A Coulomb centre in an anisotropic trap

(a) A particle in three dimensions has H = p₁² + p₂² + (4/9)p₃² − 2/r + x²/4 + y²/4 + z²/16, with ħ = 1 and momenta p₁, p₂, p₃ along x, y, z. Enclose its lowest energy E₀.
(b) As in (a), with H = p₁² + p₂² + (4/9)p₃² − 2/r + 4x² + y²/4 + z²/16.

Bounds are rounded outwards (lower ones down, upper ones up). Gaps and percentages come from the rounded numbers as printed.

(a) Split the coefficient of pᵢ² as sᵢ² + tᵢ². Expanding Σ‖(sᵢ∂ᵢ + κxᵢ/r)ψ‖² ≥ 0 gives Σsᵢ²pᵢ² ≥ (κ/r)Σsᵢ(1 − xᵢ²/r²) − κ², and the last sum is at least that of the two smallest sᵢ, so κ can be set to cancel the Coulomb term. The rest of each kinetic term goes to the trap, as t²p² + w²x² ≥ tw.

All of the kinetic energy: s = (1, 1, 2/3) needs κ = 2/(2/3 + 1) = 6/5, so E₀ ≥ −36/25 = −1.44.

One share for all axes: s = (24/25, 24/25, 16/25) leaves t = (7/25, 7/25, 14/75), and needs κ = 2/(16/25 + 24/25) = 5/4, so E₀ ≥ −25/16 + 7/50 + 7/50 + 7/150 = −1483/1200 > −1.236.

A share for each axis: s = (12/13, 12/13, 2/3) leaves t = (5/13, 5/13, 0), and needs κ = 2/(2/3 + 12/13) = 39/31, so E₀ ≥ −1521/961 + 5/26 + 5/26 > −1.199.

A radial state sees the averages over the axes, (22/27)(−∇² + V) with V = 81r²/352 − 27/(11r); call the bracket's lowest level ε. The state ψ = e^(−ar) has ⟨rⁿ⁺¹⟩/⟨rⁿ⟩ = (n + 3)/(2a), and kinetic energy a². So ⟨−∇² + V⟩ = a² + 243/(352a²) − 27a/11, which has a minimum near a = 1.45, and a = 3/2 gives ε ≤ 9/4 + 27/88 − 81/22 = −9/8 = −1.125. Hence, from the unrounded value, E₀ ≤ (22/27)ε ≤ −11/12 < −0.916.

So −1.199 ≤ E₀ ≤ −0.916, a gap of 16% of the kinetic energy (1.73). Numerically (uncertified) E₀ ≈ −0.9889. On the same scale the lower bounds −1.440, −1.236 and −1.199 miss it by 26%, 14% and 12%, and the upper by 4.2%.

(b) All of the kinetic energy: s = (1, 1, 2/3) needs κ = 2/(2/3 + 1) = 6/5, so E₀ ≥ −36/25 = −1.44.

One share for all axes: s = (4/5, 4/5, 8/15) leaves t = (3/5, 3/5, 2/5), and needs κ = 2/(8/15 + 4/5) = 3/2, so E₀ ≥ −9/4 + 6/5 + 3/10 + 1/10 = −13/20 = −0.65.

A share for each axis: s = (4/5, 4/5, 2/3) leaves t = (3/5, 3/5, 0), and needs κ = 2/(2/3 + 4/5) = 15/11, so E₀ ≥ −225/121 + 6/5 + 3/10 = −87/242 > −0.36.

A radial state sees the averages over the axes, (22/27)(−∇² + V) with V = 621r²/352 − 27/(11r); call the bracket's lowest level ε. Take ψ = (1 + 3r)φ with φ = e^(−3r), so that ψ′/φ = −9r. Averaging over the normalized φ², ⟨rⁿ⁺¹⟩/⟨rⁿ⟩ = (n + 3)/6, so ⟨1/r⟩ = 3, ⟨r⟩ = 1/2, ⟨r²⟩ = 1/3, ⟨r³⟩ = 5/18 and ⟨r⁴⟩ = 5/18. Then
  norm = ⟨9r² + 6r + 1⟩ = 3 + 3 + 1 = 7
  kinetic = ⟨81r²⟩ = 27
  potential = ⟨5589r⁴/352 + 1863r³/176 + 621r²/352 − 243r/11 − 162/11 − 27/(11r)⟩ = 3105/704 + 1035/352 + 207/352 − 243/22 − 162/11 − 81/11 = −17739/704
and ε ≤ (27 − 17739/704)/7 = 1269/4928 < 0.26. Hence, from the unrounded value, E₀ ≤ (22/27)ε ≤ 47/224 < 0.21.

So −0.36 ≤ E₀ ≤ 0.21, a gap of 21% of the kinetic energy (2.66). Numerically (uncertified) E₀ ≈ 0.010. On the same scale the lower bounds −1.44, −0.65 and −0.36 miss it by 55%, 25% and 14%, and the upper by 7.5%.